Temple's inequality for a Morse-like well

(a) A particle on the line has H = −d²/dx² + V with V = (1/2)e^(−3x) − 4e^(−x) (ħ²/2m = 1). E₀ is its lowest energy. Enclose E₀ from the mean and variance of H in simple states, with a proved bound on the next level.
(b) As in (a), with V = e^(−3x) − 4e^(−x).
(c) As in (a), with V = 4e^(−3x) − 4e^(−x).

Bounds are rounded outwards (lower ones down, upper ones up), and energy variances are rounded up. Gaps and percentages come from the rounded numbers as printed.

(a) Put y = e^(−x) > 0, so that y′ = −y and V = y³/2 − 4y.

Let E₁ be the bottom of the rest of the spectrum. The Morse potential V₀ = 16y²/9 − 52y/9 has levels eₙ = −(5/3 − n)² for n < 5/3, and a continuum from 0. Since
  V − V₀ = y³/2 − 16y²/9 + 16y/9 = (4/9)y(y − 2)² + y³/18 ≥ 0
min–max gives E₁ ≥ −4/9.

If E₁ ≥ ρ, then (H − E₀)(H − ρ) ≥ 0, so a state of mean energy η < ρ and variance σ² gives Temple's bounds η − σ²/(ρ − η) ≤ E₀ ≤ η. Take ρ = −4/9.

For ψ = φ = y² e^(−5y/3), (H + 4)ψ = (y³/2 − 25y²/9 + 13y/3)φ. Averaging over the normalized φ², ⟨yⁿ⁺¹⟩/⟨yⁿ⟩ = 3(n + 4)/10, so ⟨y⟩ = 6/5, ⟨y²⟩ = 9/5, ⟨y³⟩ = 81/25, ⟨y⁴⟩ = 1701/250, ⟨y⁵⟩ = 10206/625 and ⟨y⁶⟩ = 137781/3125. Then
  (ψ, (H + 4)ψ) = ⟨y³/2 − 25y²/9 + 13y/3⟩ = 81/50 − 5 + 26/5 = 91/50
  ‖(H + 4)ψ‖² = ⟨y⁶/4 − 25y⁵/9 + 976y⁴/81 − 650y³/27 + 169y²/9⟩ = 137781/12500 − 1134/25 + 10248/125 − 78 + 169/5 = 43081/12500
so η = −4 + 91/50 = −109/50 and σ² = 43081/12500 − (91/50)² = 419/3125. Thus E₀ ≥ −109/50 − (419/3125)/(−4/9 + 109/50) > −2.258.

For ψ = (1 − y/8)φ with φ = y² e^(−3y/2), (H + 2)ψ = (−y⁴/16 + 25y³/32 − 49y²/16 + 35y/8 − 2)φ. Averaging over the normalized φ², ⟨yⁿ⁺¹⟩/⟨yⁿ⟩ = (n + 4)/3, so ⟨y⟩ = 4/3, ⟨y²⟩ = 20/9, ⟨y³⟩ = 40/9, ⟨y⁴⟩ = 280/27, ⟨y⁵⟩ = 2240/81, ⟨y⁶⟩ = 2240/27, ⟨y⁷⟩ = 22400/81 and ⟨y⁸⟩ = 246400/243. Then
  ‖ψ‖² = ⟨y²/64 − y/4 + 1⟩ = 5/144 − 1/3 + 1 = 101/144
  (ψ, (H + 2)ψ) = ⟨y⁵/128 − 41y⁴/256 + 149y³/128 − 231y²/64 + 37y/8 − 2⟩ = 35/162 − 1435/864 + 745/144 − 385/48 + 37/6 − 2 = −325/2592
  ‖(H + 2)ψ‖² = ⟨y⁸/256 − 25y⁷/256 + 1017y⁶/1024 − 1365y⁵/256 + 4215y⁴/256 − 1915y³/64 + 2009y²/64 − 35y/2 + 4⟩ = 1925/486 − 4375/162 + 3955/48 − 15925/108 + 49175/288 − 9575/72 + 10045/144 − 70/3 + 4 = 629/7776
so η = −2 + (−325/2592)/(101/144) = −3961/1818 and σ² = (629/7776)/(101/144) − (325/1818)² < 0.0834. Thus E₀ ≥ −3961/1818 − 0.0834/(−4/9 + 3961/1818) > −2.227.

So −2.227 ≤ E₀ ≤ −2.180, a gap of 2.2% of the zero-point energy (2.16). Numerically (uncertified) E₀ ≈ −2.1974. On the same scale the lower bounds −2.258 and −2.227 miss it by 2.8% and 1.4%, and the upper bounds −2.180 and −2.178 by 0.81% and 0.90%. Weinstein's η − σ, which is first order in σ, gives only E₀ ≥ −2.468 for the last state.

(b) Put y = e^(−x) > 0, so that y′ = −y and V = y³ − 4y.

The Morse potential V₀ = 25y²/9 − 55y/9 has levels eₙ = −(4/3 − n)² for n < 4/3, and a continuum from 0. Since
  V − V₀ = y³ − 25y²/9 + 19y/9 = y(y − 25/18)² + 59y/324 ≥ 0
min–max gives E₁ ≥ −1/9.

Take ρ = −1/9.

For ψ = φ = y^(3/2) e^(−2y), (H + 9/4)ψ = (y³ − 4y² + 4y)φ. Averaging over the normalized φ², ⟨yⁿ⁺¹⟩/⟨yⁿ⟩ = (n + 3)/4, so ⟨y⟩ = 3/4, ⟨y²⟩ = 3/4, ⟨y³⟩ = 15/16, ⟨y⁴⟩ = 45/32, ⟨y⁵⟩ = 315/128 and ⟨y⁶⟩ = 315/64. Then
  (ψ, (H + 9/4)ψ) = ⟨y³ − 4y² + 4y⟩ = 15/16 − 3 + 3 = 15/16
  ‖(H + 9/4)ψ‖² = ⟨y⁶ − 8y⁵ + 24y⁴ − 32y³ + 16y²⟩ = 315/64 − 315/16 + 135/4 − 30 + 12 = 63/64
so η = −9/4 + 15/16 = −21/16 and σ² = 63/64 − (15/16)² = 27/256. Thus E₀ ≥ −21/16 − (27/256)/(−1/9 + 21/16) = −969/692 > −1.401.

So −1.401 ≤ E₀ ≤ −1.312, a gap of 6.7% of the binding energy. Numerically (uncertified) E₀ ≈ −1.3265. On the same scale the lower bound misses it by 5.6%, and the upper by 1.1%. Weinstein's η − σ, which is first order in σ, gives only E₀ ≥ −1.638 for this state.

(c) Put y = e^(−x) > 0, so that y′ = −y and V = 4y³ − 4y.

The Morse potential V₀ = 4y² − 6y has levels eₙ = −(1 − n)² for n < 1, and a continuum from 0. Since
  V − V₀ = 4y³ − 4y² + 2y = 4y(y − 1/2)² + y ≥ 0
min–max gives E₁ ≥ 0.

Take ρ = 0.

For ψ = φ = y e^(−3y), (H + 1)ψ = (4y³ − 9y² + 5y)φ. Averaging over the normalized φ², ⟨yⁿ⁺¹⟩/⟨yⁿ⟩ = (n + 2)/6, so ⟨y⟩ = 1/3, ⟨y²⟩ = 1/6, ⟨y³⟩ = 1/9, ⟨y⁴⟩ = 5/54, ⟨y⁵⟩ = 5/54 and ⟨y⁶⟩ = 35/324. Then
  (ψ, (H + 1)ψ) = ⟨4y³ − 9y² + 5y⟩ = 4/9 − 3/2 + 5/3 = 11/18
  ‖(H + 1)ψ‖² = ⟨16y⁶ − 72y⁵ + 121y⁴ − 90y³ + 25y²⟩ = 140/81 − 20/3 + 605/54 − 10 + 25/6 = 35/81
so η = −1 + 11/18 = −7/18 and σ² = 35/81 − (11/18)² = 19/324. Thus E₀ ≥ −7/18 − (19/324)/(7/18) = −34/63 > −0.540.

So −0.540 ≤ E₀ ≤ −0.388, a gap of 37% of the binding energy. Numerically (uncertified) E₀ ≈ −0.4113. On the same scale the lower bound misses it by 31%, and the upper by 5.7%. Weinstein's η − σ, which is first order in σ, gives only E₀ ≥ −0.632 for this state.